A four-state model of the C1–C2 π bond order in p-xylylene, bounded by hand

p-Xylylene, C₈H₈, is the planar ring C(CH₂)–CH–CH–C(CH₂)–CH–CH, numbered 1 to 6 in that order, with C7 on C1 and C8 on C4. The ring atoms lie on a circle in the yz plane, with z pointing from its centre to C1 and numbers increasing from +z towards +y, and outside bonds are radial (120° angles within substituents). Its bonds, and their symmetric copies, are C1–C2 = 1.46, C2–C3 = 1.36, C1–C7 = 1.36 and C–H = 1.09 Å. Take the Coulomb Hamiltonian Ĥ of 8 π electrons (48 more are frozen) in 8 orbitals: π₁² π₂² π₃² π₄² of Hartree–Fock (RHF) in cc-pVDZ, and the 4 virtual π combinations closest to the STO-3G space. A is the C1–C2 π bond order, ½(u†v + v†u) summed over spin, for their atomic p_x orbitals u and v, averaged over its D₂h images. Atomic orbitals are the valence STO-3G functions, projected on the active orbitals and Löwdin-orthogonalized.

Keep only the RHF determinant Φ and the normalized parts π₄² → π₅² of ĤΦ, π₂ → π₅ of AΦ and π₃² → π₆² of ĤΦ. In that order, rounding defines a finite model. With rows separated by semicolons, the energy above Φ's, in 0.01 Eh, is
H = [0, 7, 0, 8; 7, 46, 9, 0; 0, 9, 39, 0; 8, 0, 0, 77],
and A = 0.321 + 0.01B, with
B = [0, 0, 14, 0; 0, 30, 0, 0; 14, 0, 0, 0; 0, 0, 0, 0].
Enclose ⟨B⟩ in the lowest eigenvector ψ of H, whose eigenvalue is E₀. Bounds are rounded outwards.

The bounds on s² and 2sΔ, and the second proof's energy U, are rounded up before they are used. Widths and the percentage come from the printed numbers.

Without its first row and column, H has Gershgorin discs that start at 46 − 9 = 37, 39 − 9 = 30 and 77. By interlacing, its second eigenvalue is at least β = 30. The discs of B give −14 ≤ B ≤ 30. A trial vector with mean energy U and variance σ² is within an angle of ψ whose sine s obeys s² ≤ σ²/(σ² + (β − U)²). If B has mean b and variance Δ² in it, splitting ψ along and across it gives b − 2sΔ − s²(b + 14) ≤ ⟨B⟩ ≤ b + 2sΔ + s²(30 − b).

Φ itself has U = b = 0, σ² = 7² + 8² = 113 and Δ² = 14² = 196. So s² ≤ 113/(113 + 30²) ≈ 0.112, 2sΔ ≤ 9.38, and ⟨B⟩ lies in [−11, 13].

First-order perturbation theory gives (1, −7/46, 0/39, −8/77), and 20 times that rounds to v = (20, −3, 0, −2). Then v·v = 413, Hv = (−37, 2, −27, 6) and Bv = (0, −90, 280, 0), so U = −758/413 ≈ −1.83535, σ² = 2138/413 − U² ≈ 1.8082, b = 270/413 ≈ 0.654 and Δ² = 86500/413 − b² ≈ 209.0. So s² ≤ 1.8082/(1.8082 + 31.835²) ≈ 0.00179, 2sΔ ≤ 1.23, and ⟨B⟩ lies in [−0.7, 2.0].

Correcting each entry but the first by its residual over H_ii − U gives (20, −3 + 3.5/47.8, 27/40.8, −2 − 2.3/78.8), and 5 times that rounds to v = (100, −15, 3, −10). Then v·v = 10334, Hv = (−185, 37, −18, 30) and Bv = (42, −450, 1400, 0), so U = −19409/10334 ≈ −1.8781692, σ² = 36818/10334 − U² ≈ 0.035283, b = 15150/10334 ≈ 1.466 and Δ² = 2164264/10334 − b² ≈ 207.3. So s² ≤ 0.035283/(0.035283 + 31.878²) ≈ 3.48×10⁻⁵, 2sΔ ≤ 0.170, and ⟨B⟩ lies in [1.29, 1.64].

A second proof needs no gap. If H + λB − L is positive, its mean in ψ gives λ⟨B⟩ ≥ L − E₀ ≥ L − U, with U = −1.87816 from the last v. Each L is just under the lowest eigenvalue of H + λB, found numerically, at the best of 12 round λ of each sign. For λ = 0.01 and L = −1.86372 that matrix is [1.86372, 7, 0.14, 8; 7, 48.16372, 9, 0; 0.14, 9, 40.86372, 0; 8, 0, 0, 78.86372]. Eliminating from the last row up, exactly but shown rounded, leaves [1.052193, 7, 0.14; 7, 48.16372, 9; 0.14, 9, 40.86372], then [1.051714, 6.969166; 6.969166, 46.181522], and finally 1.051714 − 6.969166²/46.181522 ≈ 1×10⁻⁵. All pivots are positive, so ⟨B⟩ ≥ (−1.86372 + 1.87816)/0.01 = 1.444.

For λ = −0.01 and L = −1.89538 that matrix is [1.89538, 7, −0.14, 8; 7, 47.59538, 9, 0; −0.14, 9, 40.89538, 0; 8, 0, 0, 78.89538]. Eliminating from the last row up, exactly but shown rounded, leaves [1.084179, 7, −0.14; 7, 47.59538, 9; −0.14, 9, 40.89538], then [1.0837, 7.03081; 7.03081, 45.614716], and finally 1.0837 − 7.03081²/45.614716 ≈ 8×10⁻⁶. All pivots are positive, so ⟨B⟩ ≤ (−1.89538 + 1.87816)/(−0.01) = 1.722.

The second proof's interval is 1.3 times narrower than the first proof's best. Together they put ⟨B⟩ in [1.444, 1.64], and this model's ⟨A⟩ in [0.33544, 0.3374]. Diagonalization (uncertified) gives E₀ = −1.87897, a second eigenvalue of 33.3 against β = 30, and ⟨B⟩ = 1.583, of whose size the width is 12%. With all ¹Ag states of these orbitals, ⟨A⟩ would be 0.315; the bounds cover neither the truncation nor the rounding.